Contact forces on a line: energy bounds for AAB, ABB and AABB with masses 1 : 2

Particles on a continuous line, at zero total momentum, have H = Σpᵢ²/2mᵢ − Σgᵢⱼ δ(xᵢ − xⱼ), with ħ = 1, masses m_A = 1 and m_B = 2, and couplings g_AA = 0, g_AB = 3 and g_BB = 2. Like particles are bosons. Bound the bottom E of the spectrum of AAB, ABB and AABB, and test its stability.

Bounds given as decimals are rounded outwards (lower ones down, upper ones up), and decimal values of ε down. Percentages come from the printed numbers.

Pairs. If the kinetic energy is shared out as Σaᵢⱼpᵢⱼ², with pᵢⱼ conjugate to xᵢ − xⱼ, each attractive pair contributes at least −g²/4a. With μ the reduced mass, the naive a = 1/[2μ(N − 1)], for N particles, drops the pairs' overall motion, and Hall and Post's a = (mᵢ + mⱼ)/(2μΣm) does not. Their optimized version also mixes spectators' momenta into each pᵢⱼ (particles are numbered alphabetically). Percentages are gaps to the best upper bound, relative to its size.
For AAB, the attractive pairs AB get a = 3/8 and E ≥ 2 × (−6) = −12 (97%), or a = 9/16 and E ≥ 2 × (−4) = −8 (31%). With p₁₃ = (p₁ − p₃)/2 − (21/64)p₂, the shares can be a = 0.72817, rounded down, and E ≥ −6.180 (1.5%).
For ABB, the attractive pairs AB and BB get a = (3/8, 1/4) and E ≥ 2 × (−6) − 4 = −16 (49%), or a = (9/20, 2/5) and E ≥ 2 × (−5) − 5/2 = −25/2 (17%). With p₁₂ = (p₁ − p₂)/2 − (1/14)p₃ and p₂₃ = (p₂ − p₃)/2, the shares can be a = (0.5061, 0.3140), rounded down, and E ≥ −12.08 (13%).
For AABB, the attractive pairs AB and BB get a = (1/4, 1/6) and E ≥ 4 × (−9) − 6 = −42 (108%), or a = (3/8, 1/3) and E ≥ 4 × (−6) − 3 = −27 (33%). With p₁₃ = (p₁ − p₃)/2 − (5/21)p₂ − (1/7)p₄ and p₃₄ = (p₃ − p₄)/2, the shares can be a = (0.4581, 0.2662), rounded down, and E ≥ −23.41 (16%).

Orderings. Cut space into the orderings of the particles, and split each contact's g into shares y and y′ for the two orderings that meet there. In one ordering, give the particles numbers u that step up by y from left to right. Completing the squares |∂ᵢΨ + 2mᵢuᵢΨ|², with Σmu shifted to 0, absorbs those shares and leaves the energy ε = −2[Σmu² − (Σmu)²/Σm], so E ≥ min ε. One choice is y = g/2. Another is Barta's, 2mᵢuᵢ = −∂ᵢ ln ψ for ψ = exp(−Σκᵢⱼ|xᵢ − xⱼ|) with κ = μg, and then ε is ψ's local energy. Mirror images are counted together.
For AAB, κ = 0 (AA) and 2 (AB).
ordering | ε for y = g/2 | 2mu from ψ | its ε
AAB | −9/2 | −2, −2, 4 | −8
ABA | −9 | −2, 0, 2 | −4
Halving is limited by ABA, where u = (0, 3/2, 3) and E ≥ −2[27/2 − 6²/4] = −9 (48%). Barta's choice is limited by AAB, and gives E ≥ −8 (31%).
For ABB, κ = 2 (AB) and 2 (BB).
ordering | ε for y = g/2 | 2mu from ψ | its ε
ABB | −42/5 | −4, 0, 4 | −12
BAB | −18 | −4, 0, 4 | −8
Halving is limited by BAB, where u = (0, 3/2, 3) and E ≥ −2[81/4 − (15/2)²/5] = −18 (68%). Barta's choice is limited by ABB, and gives E ≥ −12 (12%).
For AABB, κ = 0 (AA), 2 (AB) and 2 (BB).
ordering | ε for y = g/2 | 2mu from ψ | its ε
AABB | −38/3 | −4, −4, 2, 6 | −26
ABAB | −33 | −4, −2, 0, 6 | −18
ABBA | −18 | −4, −2, 2, 4 | −18
BAAB | −18 | −6, 0, 0, 6 | −18
Halving is limited by ABAB, where u = (0, 3/2, 3, 9/2) and E ≥ −2[54 − 15²/6] = −33 (63%). Barta's choice is limited by AABB, and gives E ≥ −26 (28%).

Best shares. Maximizing min ε, with y + y′ ≥ g at each contact, is a convex problem, whose solution is rounded here. The last column compares its multipliers with the orderings' probabilities in the best one-term trial state, each rounded so that they add up to 1. For AAB:
ordering | y | ε | probability
AAB | 0, 1.76 | −6.196 | 0.586 / 0.537
ABA | 1.24, 1.24 | −6.151 | 0.414 / 0.463
So E ≥ −6.196, and with six decimals in y, E ≥ −6.177 (1.4%, 0.05 s).
For ABB:
ordering | y | ε | probability
ABB | 1.84, 1 | −10.77 | 0.712 / 0.683
BAB | 1.16, 1.16 | −10.77 | 0.288 / 0.317
So E ≥ −10.77, and with six decimals in y, E ≥ −10.763 (0.45%, <0.01 s).
For AABB:
ordering | y | ε | probability
AABB | 0, 2.122, 1 | −20.34 | 0.319 / 0.287
ABAB | 1.406, 0.878, 1.359 | −20.33 | 0.330 / 0.342
ABBA | 1.641, 1, 1.641 | −20.34 | 0.244 / 0.257
BAAB | 1.594, 0, 1.594 | −20.33 | 0.107 / 0.114
So E ≥ −20.34, and with six decimals in y, E ≥ −20.330 (0.46%, 0.02 s).

Upper bounds. The state exp(−Σ c × gap between neighbours) is continuous if each rate c depends only on the two groups that the gap separates, and an ordering then has weight Π1/c, as does its mirror image.
For AAB, ψ has c = 2 (A|AB) and 4 (B|AA), and the weighted mean of its ε gives E ≤ −6. Rates (2.2, 3.8) give −6.068, and a sum of six such terms gives −6.090 (0.2 s).
For ABB, ψ has c = 4 (A|BB) and 4 (B|AB), and the weighted mean of its ε gives E ≤ −32/3. Rates (3.8, 4.1) give −10.701, and a sum of six such terms gives −10.715 (0.2 s).
For AABB, ψ has c = 4 (A|ABB), 6 (B|AAB), 8 (AA|BB) and 6 (AB|AB), and the weighted mean of its ε gives E ≤ −342/17. Rates (4, 6, 7.5, 6.3) give −20.199, and a sum of six such terms gives −20.236 (0.6 s).

Result. The same method bounds the fragments, whose energies are the break-up thresholds. For AAB, −6.177 ≤ E ≤ −6.090. The thresholds obey E(AB) ≥ −3 and E(AA) ≥ 0, so AAB is stable by at least 3.0. For ABB, −10.763 ≤ E ≤ −10.715. The thresholds obey E(AB) ≥ −3 and E(BB) ≥ −2, so ABB is stable by at least 7.7. For AABB, −20.330 ≤ E ≤ −20.236. The thresholds obey E(ABB) ≥ −10.763, E(AAB) ≥ −6.177, E(AB) + E(AB) ≥ −6.000 and E(BB) + E(AA) ≥ −2.000, so AABB is stable by at least 9.4.